Ground state of 4 logarithmic charges on the half-line x > −2 beside 2 fixed charges

4 classical unit charges move on the half-line x > −2, with the pair energy −ln|x − x′|. Each also has the energy U(x) = x − ln|x + 2| − 2 ln|x|, from a uniform field, a charge 1 fixed at −2 and a charge 2 fixed at 0. Find the lowest energy E₀, and how many charges lie on each side of 0.

Bounds, including the cost of any other n, are rounded outwards (lower ones down, upper ones up). Gaps come from the printed bounds.

With the order fixed, and the number n of charges left of 0, every term is convex, so the energy lies above its tangent plane and a stationary point is that sector's minimum. Following Stieltjes, let y = Π(x − x_i). The force on x_i from the other mobile charges is y″/(2y′), and must equal U′ = 1 − 1/(x + 2) − 2/x. So (x² + 2x)y″ + (−2x² + 2x + 8)y′ vanishes at all 4 zeros of y, and is a multiple of y. The leading power fixes the factor as −8x + λ, with λ still free.

Moving −8xy to the left leaves a tridiagonal eigenvalue problem for λ:
1 ↦ 8x
x ↦ 6x² + 2x + 8
x² ↦ 4x³ + 6x² + 20x
x³ ↦ 2x⁴ + 12x³ + 36x²
x⁴ ↦ 20x⁴ + 56x³
The leading minors of λ minus this matrix, by the three-term recursion, are
λ
λ² − 2λ − 64
λ³ − 8λ² − 172λ + 384
λ⁴ − 20λ³ − 220λ² + 2736λ + 4608
λ⁵ − 40λ⁴ + 68λ³ + 8032λ² − 30848λ − 135168

The last has 5 real roots. Each gives a y with a different n, as isolating its zeros in interval arithmetic shows, so every sector is covered. Σx and E use the unrounded zeros.
λ | Σx | zeros | n | E, at least
−12.858 | 16.429 | 1.126, 2.612, 4.749, 7.942 | 0 | −7.0598
−2.656 | 11.328 | −1.643, 1.819, 3.975, 7.177 | 1 | −10.6332
7.274 | 6.363 | −1.764, −1.202, 3.026, 6.304 | 2 | −10.820636
17.989 | 1.006 | −1.826, −1.427, −0.836, 5.094 | 3 | −7.7486
30.251 | −5.125 | −1.866, −1.56, −1.113, −0.586 | 4 | −1.1098
Each sector attains its E, so −10.820636 ≤ E₀ ≤ −10.820635, with n = 2. Any other n costs at least 0.18 more. For n = 2, y ≈ x⁴ − 6.363x³ − 6.483x² + 36.80x + 40.47.

Cluster bounds, for comparison. Averaging over all subsets of m charges, E is 12/(m(m − 1)) times the mean energy of a subset in the weaker field tU, with t = (m − 1)/3. The same equation gives a subset's minimum. The last column is the gap per pair, relative to the unit coupling.
m | t | best positions | minimum | factor | lower bound | gap
2 | 1/3 | −1.627, 4.974 | −2.48420 | 6 | −14.906 | 68%
3 | 2/3 | −1.639, 2.503, 6.417 | −6.12294 | 2 | −12.246 | 24%